⁷⁰Se in the p3/2–f5/2–p1/2 shell model with a contact force

⁷⁰Se is modelled as six protons and eight neutrons outside an inert ⁵⁶Ni core, in the finite basis of the orbits 1p3/2, 0f5/2 and 1p1/2 at ε = 0, 0.8 and 1.1 MeV. They interact only through the contact force −C b³ δ(r₁ − r₂), for oscillator orbitals of length b, with C = 70 MeV for pairs of isospin 0 and 50 MeV for isospin 1. Bound the ground-state energy E, the lowest of 51,630 levels.

Bounds are rounded outwards (lower ones down, upper ones up). Gaps come from the printed numbers, and each set of other percentages is rounded to sum to 100%, counting any unlisted rest.

Diagonal elements of the interaction V, in MeV:
p3/2–p3/2, J = 0…3: −1.80, −1.51, −0.36, −1.51
p3/2–f5/2, J = 1…4: −1.73, −0.68, −0.36, −0.68 (T = 0) and 0, −0.12, 0, −0.39 (T = 1)
p3/2–p1/2, J = 1, 2: −2.52, −1.51 (T = 0) and 0, −0.72 (T = 1)
f5/2–f5/2, J = 0…5: −1.82, −1.39, −0.42, −0.78, −0.17, −1.22
f5/2–p1/2, J = 2, 3: −0.38, −0.96 (T = 0) and −0.41, 0 (T = 1)
p1/2–p1/2, J = 0, 1: −0.90, −1.26
Between J = 0 pairs in p3/2, f5/2, p1/2, V ≈ [−1.80, −0.84, −1.27; −0.84, −1.82, −0.59; −1.27, −0.59, −0.90].

Average over all determinants of protons (p3/2)⁴ (f5/2)², neutrons (p3/2)⁴ (f5/2)⁴. Pair counts times means of the unrounded V, isospin 0 then 1, are 10·(−1.513) + 18·(−0.600) for p3/2–p3/2, 12·(−0.719) + 36·(−0.171) for p3/2–f5/2 and (14/3)·(−1.094) + (31/3)·(−0.365) for f5/2–f5/2. With Σε = 4.8, this centroid gives E ≤ −44.79.

H is the sum over 91 pairs of V + (ε₁ + ε₂)/13, whose lowest eigenvalues, with their (J, T), are at least −3.935 (1, 0), −3.305 (0, 1), −2.246 (1, 0), −1.591 (3, 0), −1.459 (2, 0) and −1.398 (3, 0). So E ≥ 91·(−3.935) ≥ −358.09. By Yang's bound one pair state holds at most 14·12/(2·24) = 7/2 pairs, so filling the multiplets gives E ≥ (21/2)·(−3.935) + (21/2)·(−3.305) + (21/2)·(−2.246) + (49/2)·(−1.591) + (35/2)·(−1.459) + (35/2)·(−1.398) ≥ −188.58.

Minimizing ⟨H⟩ over two-body density matrices that obey necessary conditions gives a lower bound. Coupled to good angular momentum, the matrix has 63 entries, with ⟨T²⟩ ≥ 2. D, Q and G require ⟨O†O⟩ ≥ 0 for O = aa, a†a† and a†a, and T1 and T2 require ⟨O†O + OO†⟩ ≥ 0 for a†a†a† and a†a†a, in blocks labelled by the rank and isospin of O. Where a row's optimum clearly violates a block not yet imposed, one is named. The last row gives up isospin averaging, to fix exactly Z = 6 valence protons.
conditions | blocks, largest size | E ≥ | gap | violated eigenvalue | time
D | 10, 5 | −317.69 | 1447% | G(1, 0): −11 | 40 ms
DQ | 20, 5 | −169.24 | 605% | G(1, 0): −3.9 | 70 ms
DG | 22, 8 | −66.53 | 23% | Q(2, 0): −0.17 | 0.1 s
DQG | 32, 8 | −65.40 | 17% | T2(3/2, 1/2): −0.15 | 0.1 s
+T1 | 45, 22 | −64.36 | 11% | T2(5/2, 1/2): −0.073 | 0.3 s
+T2 | 60, 66 | −63.07 | 3.6% | – | 2 s
+sharp Z | 64, 130 | −62.58 | 0.85% | – | 23 s
From above, Hartree–Fock (0.2 s) gives −60.68 and diagonalization (51,630 states, 6 s) gives −62.43. So −62.58 ≤ E ≤ −62.43 MeV, with the lower bound from the +sharp Z row, whose own certificate isn't printed. Gaps to that upper bound are shares of 17.64 MeV, the trial state's gain below the centroid.

In the trial state, the DQG certificate's squares make up its gap of 2.97 MeV (G 80%, Q 13%, D 7%). Of its 12 G blocks, these matter most. Listed, from unrounded values, are the lowest eigenvalue at the DQ optimum, the MeV lost if the block is dropped, its squares' value in the trial state, and the main transitions in its leading square.
block | eigenvalue | loss | value | transitions
(1, 0) | −3.93 | 4.4 | 0.11 | 56% p3/2→p3/2, 19% f5/2→f5/2, 18% p1/2→p1/2
(1, 1) | −1.41 | 3.1 | 0.83 | 29% p3/2→p3/2, 28% p1/2→p3/2, 20% p3/2→p1/2
(3, 0) | −2.59 | 2.1 | 0.08 | 82% f5/2→f5/2, 14% f5/2→p3/2, 4% f5/2→p1/2
(2, 0) | −2.65 | 1.5 | 0.45 | 59% f5/2→p1/2, 21% f5/2→p3/2, 11% p1/2→f5/2
(4, 0) | −2.58 | 0.23 | 0.38 | 85% f5/2→p3/2, 14% p3/2→f5/2
(3, 1) | −1.32 | 0.12 | 0.34 | 52% f5/2→p1/2, 33% f5/2→f5/2, 9% f5/2→p3/2
(2, 1) | −1.09 | 0.11 | 0.18 | 37% p1/2→p3/2, 22% p3/2→p3/2, 13% f5/2→f5/2
(0, 1) | −0.52 | 0.073 | 0.02 | 81% p3/2→p3/2, 19% p1/2→p1/2

The orbits' occupations (uncertified), and the number of pairs in the fullest J = 0 isotriplet, with I the total spin:
optimum | p3/2 | f5/2 | p1/2 | pairs | ⟨I²⟩
DQ | 4.03 | 7.97 | 2.00 | 31.51 | −385.1
DQG | 7.01 | 3.57 | 3.42 | 3.13 | 0.5
+T1 | 7.18 | 3.32 | 3.50 | 3.15 | 0.1
+T2 | 7.77 | 2.45 | 3.79 | 3.08 | 0.6
Hartree–Fock | 8.00 | 2.02 | 3.98 | 3.00 | 5.1
diagonalization | 7.89 | 2.20 | 3.90 | 3.03 | 0

With ⟨H⟩ ≤ −62.43 added, the last rung proves that the lowest state has, on average, 7.65 to 7.96 nucleons in p3/2, 2.10 to 2.60 in f5/2 and 3.68 to 3.97 in p1/2. So f5/2 holds at least 3.40 fewer than the 6 of simple filling.